The Neumann gap of a polyomino of 26 squares

· · · · A · · ·
· B C D E F · ·
G H I J K L · M
N O P Q R S T U
· · V W · X · ·
· Y Z · · · · ·

With ∂ψ/∂n = 0 on the boundary of these 26 unit squares, the continuum −∇² has λ₁ = 0. Bound λ₂. Does the Payne–Weinberger bound for convex regions survive?

Bounds are rounded outwards (lower ones down, upper ones up). Widths come from the printed bounds.

Let m be the mean of ψ on a square. Over adjacent pairs, Σ(m − m′)² ≤ ∫|∇ψ|², and the variance within the squares is at most ∫|∇ψ|²/π². Adding the variances between and within them gives 1/λ₂ ≤ 1/a + 1/π², where a is the gap of the squares' graph Laplacian.

Dropping BH, CI, EK, FL, NO, OP, PQ, QR, RS and VW leaves a tree. Join every pair of squares by its path. By Cauchy–Schwarz, 26/a is at most the largest total length of the paths through one link.

link | smaller side | sizes | each side's summed distances to it | total length
IJ | GHINOPVYZ | 9, 17 | 18, 44 | 9×17 + 17×18 + 9×44 = 855
JK | KLMRSTUX | 8, 18 | 19, 44 | 8×18 + 18×19 + 8×44 = 838
KL | LMSTUX | 6, 20 | 12, 63 | 6×20 + 20×12 + 6×63 = 738
LS | MSTUX | 5, 21 | 7, 83 | 5×21 + 21×7 + 5×83 = 667
DJ | ABCDEF | 6, 20 | 8, 57 | 6×20 + 20×8 + 6×57 = 622
IP | PVYZ | 4, 22 | 6, 69 | 4×22 + 22×6 + 4×69 = 496
HI | GHNO | 4, 22 | 4, 71 | 4×22 + 22×4 + 4×71 = 460
ST | MTU | 3, 23 | 3, 105 | 3×23 + 23×3 + 3×105 = 453
PV | VYZ | 3, 23 | 3, 91 | 3×23 + 23×3 + 3×91 = 411
DE | AEF | 3, 23 | 2, 80 | 3×23 + 23×2 + 3×80 = 355
TU | MU | 2, 24 | 1, 128 | 2×24 + 24×1 + 2×128 = 328
VZ | YZ | 2, 24 | 1, 114 | 2×24 + 24×1 + 2×114 = 300
GH | GN | 2, 24 | 1, 94 | 2×24 + 24×1 + 2×94 = 260
CD | BC | 2, 24 | 1, 82 | 2×24 + 24×1 + 2×82 = 236
JQ | QW | 2, 24 | 1, 68 | 2×24 + 24×1 + 2×68 = 208
MU | M | 1, 25 | 0, 152 | 25 + 152 = 177
YZ | Y | 1, 25 | 0, 138 | 25 + 138 = 163
GN | N | 1, 25 | 0, 118 | 25 + 118 = 143
SX | X | 1, 25 | 0, 110 | 25 + 110 = 135
BC | B | 1, 25 | 0, 106 | 25 + 106 = 131
AE | A | 1, 25 | 0, 104 | 25 + 104 = 129
EF | F | 1, 25 | 0, 104 | 25 + 104 = 129
HO | O | 1, 25 | 0, 96 | 25 + 96 = 121
QW | W | 1, 25 | 0, 92 | 25 + 92 = 117
KR | R | 1, 25 | 0, 80 | 25 + 80 = 105

So a ≥ 26/855 and λ₂ ≥ 0.0303. The full Laplacian has the diagonal (1, 2, 3, 3, 4, 2, 2, 4, 4, 4, 4, 3, 1, 2, 3, 4, 4, 3, 4, 2, 2, 3, 2, 1, 1, 2). With 0.124 taken off it, the pivots are 0.876, 1.88, 2.34, 2.45, 2.33, 1.45, 1.88, 2.66, 2.75, 2.78, 2.72, 1.48, 0.876, 1.20, 1.03, 1.51, 1.71, 0.548, −4.01, 2.13, 0.264, 2.92, 1.83, 0.422, 0.876, 0.0027. Only S's is negative, so a > 0.124 and λ₂ ≥ 0.122. From above, try a bilinear ψ with these corner values:

 ·  ·  ·  ·  1  1  ·  ·  ·
 · −7 −6 −3  0  2  3  ·  ·
−8 −7 −6 −3  0  3  4 21 21
−8 −8 −6 −4  0  4  9 18 20
−9 −8 −7 −5 −2  7 11 17 19
 · −9 −8 −6 −5 10  9  ·  ·
 · −9 −8 −8  ·  ·  ·  ·  ·

Summed from A to Z, ∫|∇ψ|² = (10 + 6 + 54 + 54 + 40 + 12 + 4 + 16 + 40 + 76 + 76 + 124 + 34 + 4 + 16 + 30 + 88 + 280 + 160 + 348 + 30 + 30 + 52 + 40 + 6 + 16)/6 = 823/3, ∫ψ² = (40 + 1524 + 756 + 108 + 76 + 330 + 2164 + 1648 + 832 + 148 + 148 + 958 + 14416 + 2452 + 1900 + 1104 + 316 + 316 + 2242 + 6978 + 12336 + 1536 + 754 + 3094 + 2604 + 2032)/36 = 15203/9 and ∫ψ = −3/4. Without its mean, ψ gives λ₂ ≤ 0.163. On triangles of diameter h, Crouzeix–Raviart elements with Liu's correction, and conforming linear ones, give these lower and upper bounds:

h | edges | lower | upper | width/upper | time
1 | 173 | 0.131 | 0.163 | 20% | 10 ms
1/2 | 658 | 0.140 | 0.153 | 8.5% | 20 ms
1/4 | 2564 | 0.1436 | 0.1486 | 3.4% | 50 ms
1/8 | 10120 | 0.1451 | 0.1471 | 1.4% | 0.4 s (also bounding λ₃ to λ₆)

The farthest corners are 8 apart across and 2 in height. For a convex region, Payne and Weinberger would give λ₂ ≥ π²/68 = 0.14514. The enclosure doesn't decide whether it holds here.